Delsarte–Yudin and Cohn–Woo three-point bounds for 22 particles on the sphere S⁴ with the Riesz repulsion 1/r²

N = 22 classical particles lie on the unit sphere in ℝ⁵, and r is the chord between two. The energy E sums 1/r² over all 231 pairs, and E₀ is its minimum.

Bounds are rounded outwards (lower ones down, upper ones up) after allowing for numerical error, which can move even a round value. The percentages that pairs and triples leave or close come from the printed bounds, and shares of the slack are rounded so that they add up.

With t = x·y = 1 − r²/2, a pair has f(t) = 1/(2 − 2t). The zonal polynomials of S⁴ are P₁ = t, P₂ = (5t² − 1)/4, P₃ = (7t³ − 3t)/4, P₄ = (21t⁴ − 14t² + 1)/8, P₅ = (33t⁵ − 30t³ + 5t)/8, … By the addition theorem, each structure factor S_k = 1 + (1/11) Σ_pairs P_k(t) is a sum of squares. For h = Σ c_k P_k,
E = 242 c₀ − 11 h(1) + Σ_pairs (f − h) + 11 Σ_(k≥1) c_k S_k,
so E₀ ≥ 242 c₀ − 11 h(1) if h ≤ f and c₁, c₂, … ≥ 0.

Where should h touch f? The uniform moments are ⟨t^j⟩ = 0, 1/5, 0, 3/35, 0, … If S₁ to S_m vanished, a particle's 21 partners would have Σ t^j = 22⟨t^j⟩ − 1 = −1, 17/5, −1, 31/35, −1, … up to j = m. Rule m, the Gauss or Radau quadrature for these sums, puts w partners at each root t of a polynomial. As f's derivatives are nonnegative, its Hermite interpolant there is an h ≤ f. Each has c_k ≥ 0, and proves E₀ ≥ 11 Σ w f. The last column is the rule's own 1 + Σ w P_(m+1)(t), which no real configuration can make negative. All entries are calculated from the unrounded t and w.
m | polynomial | t (w) | f(t) | lower bound | S_(m+1)
1 | 21t + 1 | −1/21 (21) | 0.4773 | 110.2 | −4.2
2 | (t + 1)(25t − 3) | −1 (3.14), 3/25 (17.86) | 0.2500, 0.5682 | 120.24 | −3.7
3 | 20t² + 5t − 3 | −0.532 (8.5), 0.282 (12.5) | 0.3264, 0.6964 | 126.249 | −0.33
4 | (t + 1)(21t² + 4t − 3) | −1 (0.31), −0.485 (8.7), 0.295 (11.99) | 0.2500, 0.3367, 0.7088 | 126.549 | 2.0
At m = 5, 7t³ + 35t² + 7t − 5 has a root outside (−1, 1). Rule 4 has S₆ = 2.6, S₇ = −0.42, S₈ = 0.69, S₉ = 1.1, S₁₀ = 1.4. Imposing S_k ≥ 0 up to k = 18 gives 126.571.

For an explicit h of degree 4, round the nodes to −1, −0.5, −0.5, 0.3, 0.3 (doubled where h is tangent). Calculated unrounded and shown to 5 decimals, f's divided differences are
order 0: 0.25, 0.33333, 0.33333, 0.71429, 0.71429
order 1: 0.16667, 0.22222, 0.47619, 1.02041
order 2: 0.11111, 0.31746, 0.68027
order 3: 0.15873, 0.45351
order 4: 0.22676
h = 0.25 + 0.16667(t + 1) + 0.11111(t + 1)(t + 0.5) + 0.15873(t + 1)(t + 0.5)² + 0.22676(t + 1)(t + 0.5)²(t − 0.3)
= 0.4949 + 0.5034t + 0.57596t² + 0.54422t³ + 0.22676t⁴
= 0.62953 + 0.73664 P₁ + 0.58171 P₂ + 0.31098 P₃ + 0.08638 P₄.
Here f − h = (t + 1)(t + 0.5)²(t − 0.3)² f⁽⁵⁾(ξ)/120 ≥ 0, h(1) = 2.34524 and E₀ ≥ 126.54.

Could real particles follow rule 4? Call its shells A, B, C. The polynomials ℓ_a = Σ ℓ_ak P_k that are 1 on shell a and 0 on the others are 0.0857 + 0.2857 P₁ + 1.2 P₂, 0.2355 − 1.7572 P₁ − 1.9927 P₂, 0.6788 + 1.4715 P₁ + 0.7927 P₂. Sums of their products would be uniform averages, so a pair in shell c, at t, would carry 22 Σ ℓ_ak ℓ_bk P_k(t)/n_k − ℓ_a(1)δ_bc − ℓ_b(1)δ_ac triangles with the other sides a and b, where n_k = 1, 5, 14 counts harmonics. The table uses the unrounded t and ℓ, and takes each triangle on one of its sides.
ab on c | Gram determinant | count
AA on A | −4 | −1.078
AB on A | −2.205 | 2.41
AC on A | −0.498 | −2.018
BB on A | −0.941 | −6.127
BC on A | −0.036 | 12.412
CC on A | −0.347 | 1.597
BB on B | 0.066 | 1.934
BC on B | 0.581 | 5.983
CC on B | 0.507 | 5.559
CC on C | 0.791 | 6.917
The count is negative for AA on A, AC on A and BB on A. The count is positive, although a negative determinant forbids the triangle, for AB on A, BC on A and CC on A.

For three distinct particles x, y, z let u = x·y, v = x·z, p = y·z − uv and q = (1 − u²)(1 − v²). The zonal polynomials of the azimuths about x become Q₀ = 1, Q₁ = p, Q₂ = (4p² − q)/3, Q₃ = 2p³ − pq, Q₄ = (16p⁴ − 12p²q + q²)/5, Q₅ = (16p⁵ − 16p³q + 3pq²)/3, … Averaged over triples, M_k[i, j] = 20⟨u^i v^j Q_k⟩ + ⟨u^(i+j) (1 − u²)^k⟩ is positive semidefinite, by the same addition theorem, and the Gram determinant requires q ≥ p². A semidefinite program adds this up to total degree D, and interval arithmetic verifies its bound.
D | moments | nearest shells t (w) with w > 0.06, uncertified | lower bound | seconds
8 | 40 | −0.78 (1.2), −0.45 (7.9), 0.29 (9.6), 0.34 (2.2) | 126.630 | 0.2
10 | 66 | −0.77 (1.1), −0.48 (7.1), −0.16 (1.3), 0.3 (11.4), 0.52 (0.1) | 126.700 | 0.3
12 | 101 | …, −0.75 (0.5), −0.58 (4.6), −0.35 (3.9), 0.08 (1.2), 0.31 (10.8) | 126.718 | 0.6
14 | 146 | …, −0.59 (4.4), −0.37 (3.9), −0.1 (0.6), 0.24 (4.9), 0.34 (6.8) | 126.732 | 12
16 | 203 | …, −0.44 (3.8), −0.24 (1.8), 0.19 (1.6), 0.29 (7.8), 0.37 (2.4) | 126.739 | 44

The best of 1000 numerical descents has, numerically, 4 kinds of site (9 + 6 + 6 + 1), with t from −0.63 to 0.446. Its verified energy gives 126.739 ≤ E₀ ≤ 126.941. Random positions average 173.25, so the correlation energy (the amount that the upper bound saves) is 46.31. Pairs alone leave 0.80% of the correlation energy. Triples close 15.9% of that at D = 8, 34.9% at D = 10, 39.7% at D = 12, 43.5% at D = 14 and 45.4% at D = 16, leaving 0.44%.

At D = 10 the gain over pairs (uncertified) falls to 85% without M₀, 18% without M₁, 41% without M₂ and 25% without M₃. It stays above 95% without any one of q ≥ p², M₄ and M₅. At D = 16, S₁ to S₈ are 0, 0.00029, 0.00010, 0.022, 2.2, 1.9, 0.28, 0.59 in the relaxed optimum (where 0 means under 10⁻⁴) and 8.2×10⁻⁶, 0.0014, 0.0069, 0.029, 2.4, 1.5, 0.33, 0.83 in the trial. On the trial, the certificate's slack comes from penalized triangles (40%), M₃ (21%), M₀ (14%), M₂ (11%), M₄ (7%), M₁ (6%) and smaller terms (1%). No pair's slack can exceed the gap, so interval bounds on it show that a ground state has every r ≥ 0.48.